A donor in a parabolic well and a perpendicular magnetic field

The confinement has ω_z = 4, and B = 0.5 lies along z. In effective atomic units and without spin, H = ½(p + A)² + 8z² − 1/r, with A = (−0.25y, 0.25x, 0). Enclose E, the lowest level with L_z = m = 0 and odd parity under z → −z, in the 3D continuum.

Bounds, including intermediate ones, are rounded outwards (lower ones down, upper ones up), and each ε up to which W ≥ 0 is proved is rounded down. Gaps and percentages come from the printed numbers.

In this sector H = H₀ − 1/r with H₀ = ½p² + 0.03125ρ² + 8z², where ρ² = x² + y². Its transverse frequency is 0.25. Its spectrum in the sector starts at E₀ = 0.25 + 1.5·4 = 6.25.

Dropping the harmonic terms leaves the Coulomb level n = 2, so E ≥ −1/8. By the diamagnetic inequality in the half-space z > 0, 0.09(p + A)² − 1/r ≥ −0.125/0.18. The rest of H is at least 5.6382, so E ≥ 4.9437. Giving 0.09p² to the attraction puts its level n = 2 at −0.125/0.18. Then H₀ − 0.09p² starts at 6.25·√0.82 ≥ 5.6596. Together, E ≥ 4.9651. From above, the trial function r e^(−λr) with nℓ = 2p has ⟨H⟩ = 0.5λ² − 0.5λ + 36.09375/λ², and λ = 3 gives E ≤ 7.0105.

To prove E ≥ ε, show that H − ε has no negative eigenvalue. For a share t of the kinetic energy, write H − ε = [t(p² + λ²)/2 − 1/r] + W. The bracket is diagonal in the Sturmians, which are Coulomb functions with the common exponent λ and ⟨1/r⟩ = 1. Its entries are tλn − 1, with n = radial nodes + ℓ + 1, so only the first few are negative. If W ≥ 0, then W ≥ WP(PWP)⁻¹PW for any projector P (Aronszajn), and with P on a few Sturmians that leaves a finite matrix. For one function φ, with w = ⟨s, Wφ⟩ on each Sturmian s, the determinant changes sign, so that one negative eigenvalue is lifted, if ⟨φ, Wφ⟩ + Σw²/(tλn − 1) < 0. Sturmians left out of a table have w = 0.

Take t = 0.12, λ = 3.5 and ε = 5.12. Then H₀ − 0.06p² starts at 6.25·√0.88 ≥ 5.8630. That is at least ε + tλ²/2 = 5.855, so W ≥ 0. For the single Sturmian φ with nℓ = 2p,
  Wφ = [6.16/r − 11.245 + 0.03125ρ² + 8z²]φ.
The table has each operator's element between s and φ at λ = 1. By scaling, w is their sum with the weights −11.245/3.5 ≈ −3.2129, 0.03125/3.5³ ≈ 7.2886e-4 and 8/3.5³ ≈ 0.18659, plus 6.16 for s = φ.
s (nℓ) | overlap | ρ² | z² | w | tλn − 1 | w²/(tλn − 1)
2p | 2 | 6 | 9 | 1.418 | −0.16 | −12.57
3p | −1 | −9 | −27/2 | 0.6874 | 0.26 | 1.817
4p | 0 | 9√10/5 | 27√10/10 | 1.597 | 0.68 | 3.751
4f | 0 | −12√10/5 | 12√10/5 | 1.411 | 0.68 | 2.928
5p | 0 | −3√5/5 | −9√5/10 | −0.3765 | 1.1 | 0.1289
5f | 0 | 6√5/5 | −6√5/5 | −0.4987 | 1.1 | 0.2261
The last column and ⟨φ, Wφ⟩ = 1.418 add up to −2.3 < 0. That lifts the bracket's only negative entry, so E ≥ 5.12.

Now P takes all Sturmians with n ≤ N. The upper bound is Rayleigh–Ritz's in the same shells, with its own λ, and both are checked in interval arithmetic.
N | functions | λ | t | lower | upper | gap/binding | seconds, given λ
2 | 1 | 3.5 | 0.12 | 5.12 | 7.1 | 2.4 | 0.008
3 | 2 | 5 | 0.068 | 5.16 | 6.6 | 1.7 | 0.008
4 | 4 | 4 | 0.087 | 5.26 | 5.84 | 0.69 | 0.008
6 | 9 | 4 | 0.081 | 5.343 | 5.56 | 0.26 | 0.008
8 | 16 | 5 | 0.0554 | 5.380 | 5.472 | 0.11 | 0.01
11 | 30 | 5 | 0.054 | 5.400 | 5.434 | 0.041 | 0.01
15 | 56 | 5 | 0.0536 | 5.4101 | 5.4153 | 0.0062 | 0.02
21 | 110 | 6 | 0.03962 | 5.41164 | 5.41197 | 3.9e-4 | 0.05
29 | 210 | 6 | 0.03962 | 5.4117720 | 5.4117783 | 7.5e-6 | 0.2
41 | 420 | 8 | 0.02385 | 5.41177488 | 5.41177503 | 1.8e-7 | 1
The binding energy obeys 0.83822497 ≤ E₀ − E ≤ 0.83822512, and relative gaps use its lower end. The earlier lower bounds fall short of the best upper one by 661% (free atom), 56% (diamagnetic inequality), 53% (shared kinetic energy) and 35% (one-function projection).

Keeping only the lowest angular momenta, at N = 21 and the same λ, with t searched afresh:
max ℓ | its weight in ψ at N = 41 (uncertified) | lower | upper
1 | 0.6592 | 5.17 | 6.40
3 | 0.2373 | 5.318 | 5.74
5 | 0.0725 | 5.370 | 5.54
7 | 0.0217 | 5.392 | 5.463
9 | 0.0065 | 5.4037 | 5.433

At N = 21 and λ = 6, a small t leaves more Sturmians with tλn < 1, and a large t makes W ≥ 0 fail sooner:
t | 1/(tλ) | W ≥ 0 is proved up to ε = | lower
0.004 | 41.7 | 6.1654 | none found
0.01 | 16.7 | 6.0386 | 5.350
0.02 | 8.33 | 5.8271 | 5.4059
0.03962 | 4.21 | 5.4117 | 5.41164
0.079 | 2.11 | 4.5760 | 4.575

The best Ritz function's moments (uncertified), with the first trial's in brackets, are ⟨1/r⟩ ≈ 0.996 (1.50), ⟨ρ²⟩ ≈ 1.53 (0.333) and ⟨z²⟩ ≈ 0.363 (0.500).

Other levels, bounded the same way:
sector | level | lower | upper | level − E ≥ | ≤
m = 0, even in z | 1 | 1.06810 | 1.06812 | −4.34368 | −4.34365
m = −1, even in z | 1 | 1.74830 | 1.74831 | −3.66348 | −3.66346
m = −1, odd in z | 1 | 5.78183 | 5.78186 | 0.37005 | 0.37009

Varying a factor on the confining frequencies:
factor | E₀ | binding at least | at most
0.3 | 2.05 | 0.63058 | 0.63059
0.7 | 4.45 | 0.77323 | 0.77327
1 | 6.25 | 0.83822 | 0.83823
1.4 | 8.65 | 0.90183 | 0.90184